A ground-state bootstrap for a spin-½ chain of period two with YY, XX and ZX terms

Each cell n ∈ ℤ has two spins ½, with Pauli matrices (Xₙ, Yₙ, Zₙ) and (X′ₙ, Y′ₙ, Z′ₙ), and

H = Σₙ [−Y′ₙYₙ₊₁ + 0.5 XₙX′ₙ − 0.5 ZₙX′ₙ].

Without a trial state, bound ⟨ZₙX′ₙ⟩ and the energy per cell, e, in every translation-invariant ground state.

Bounds are rounded outwards (lower ones down, upper ones up). Widths and percentages come from the printed bounds.

A ground state is stationary and no local operator A can lower its energy, so ⟨[H, A]⟩ = 0 and ⟨A†[H, A]⟩ ≥ 0. For example,

[H, Xₙ] = 2i(Y′ₙ₋₁Zₙ − 0.5YₙX′ₙ),
[H, Zₙ] = 2i(−Y′ₙ₋₁Xₙ − 0.5YₙX′ₙ),
[H, X′ₙ] = 2i(Z′ₙYₙ₊₁),
[H, Z′ₙ] = 2i(−0.5XₙY′ₙ + 0.5ZₙY′ₙ − X′ₙYₙ₊₁).

A semidefinite program over locally translation-invariant density matrices on four spins (ordered 1, 1′, 2, …) gives only ⟨ZₙX′ₙ⟩ ≥ −1. Each line adds one equation, or the real part of one inequality, rescaled and with its strings translated to the origin. It was picked for its gain and brevity, from up to 12 violated ones tried at that step. Its value at the previous optimum and the program's new bound follow. Any last steps that gained almost nothing are left out.
- A = Z₂ + 2iY′₁X₂: ⟨5X₁X′₁ − 8Z₁X′₁ − 10Y′₁Y₂⟩ ≤ −8 (was 8.00), and now ⟨ZₙX′ₙ⟩ ≥ −0.323.
- A = Y′₁ + iY₁Y′₁: ⟨Z₁X′₁⟩ ≥ 0 (was −0.32), and now ⟨ZₙX′ₙ⟩ ≥ −0.001.
- A = Y′₁ + 3iY₁Y′₁: ⟨X₁X′₁ + 2Z₁X′₁⟩ ≥ 0 (was −0.20), and still ⟨ZₙX′ₙ⟩ ≥ −0.001.
- A = 3Y₁ − iX₁X′₁: ⟨9X₁X′₁ − 10Z₁X′₁ − 4Y′₁Y₂⟩ ≤ −6 (was −3.07), and now ⟨ZₙX′ₙ⟩ ≥ 0.073.

Starting afresh from ⟨ZₙX′ₙ⟩ ≤ 1:
- A = Y₁: ⟨X₁X′₁ + Z₁X′₁⟩ = 0 (was 1.00), and now ⟨ZₙX′ₙ⟩ ≤ 0.708.
- A = 2X′₁ − iZ′₁Y₂: ⟨X₁X′₁ − Z₁X′₁ − 5Y′₁Y₂⟩ ≤ −4 (was −1.41), and now ⟨ZₙX′ₙ⟩ ≤ 0.583.

Starting afresh from e ≤ 1.225:
- A = Z′₁ + iX′₁Y₂: ⟨X₁X′₁ − Z₁X′₁ − 2Y′₁Y₂⟩ ≤ −2 (was 2.45), and now e ≤ −0.999.

The state may be averaged over complex conjugation and over the Pauli strings that commute with H, which settles many equations. With the remaining ones that fit the window (for single strings A within it), and the inequalities of all A on k adjacent spins, the bounds are as follows. Widths are those of e, relative to the estimate |e| ≈ 1.12952 from the trial state below.

spins | k | equations | ⟨ZₙX′ₙ⟩ | e | width / |e| | time
3 | 1 | 2 | −0.001 to 0.708 | −1.225 to 0.001 | 109% | 0.09 s
4 | 2 | 6 | 0.235 to 0.578 | −1.225 to −1.037 | 17% | 0.1 s
5 | 3 | 18 | 0.255 to 0.417 | −1.163 to −1.067 | 8.5% | 0.2 s
6 | 4 | 56 | 0.264 to 0.360 | −1.163 to −1.101 | 5.5% | 3 s
7 | 4 | 136 | 0.267 to 0.336 | −1.145 to −1.117 | 2.5% | 8 s

A matrix-product state of bond dimension 16 has ⟨ZₙX′ₙ⟩ = 0.2697 and proves e ≤ −1.12952. On seven spins:

conditions | ⟨ZₙX′ₙ⟩
equations only | −0.558 to 0.558
equations, k = 1 | −0.001 to 0.558
equations, k = 2 | 0.249 to 0.412
equations, k = 3 | 0.256 to 0.389
equations, k = 4 | 0.267 to 0.336
e ≤ −1.12952 only | 0.174 to 0.460
equations, k = 4, e ≤ −1.12952 | 0.267 to 0.336

The interval from commutators, of width 0.069, is 4.1 times narrower than the one from the trial energy, of width 0.286. On seven spins positivity alone gives e ≥ −1.145, and commutators add nothing to these digits. Without a trial state, the best bounds are 0.267 ≤ ⟨ZₙX′ₙ⟩ ≤ 0.336 and −1.145 ≤ e ≤ −1.117. They come from the first table's row for seven spins. The programs' certificates are not printed.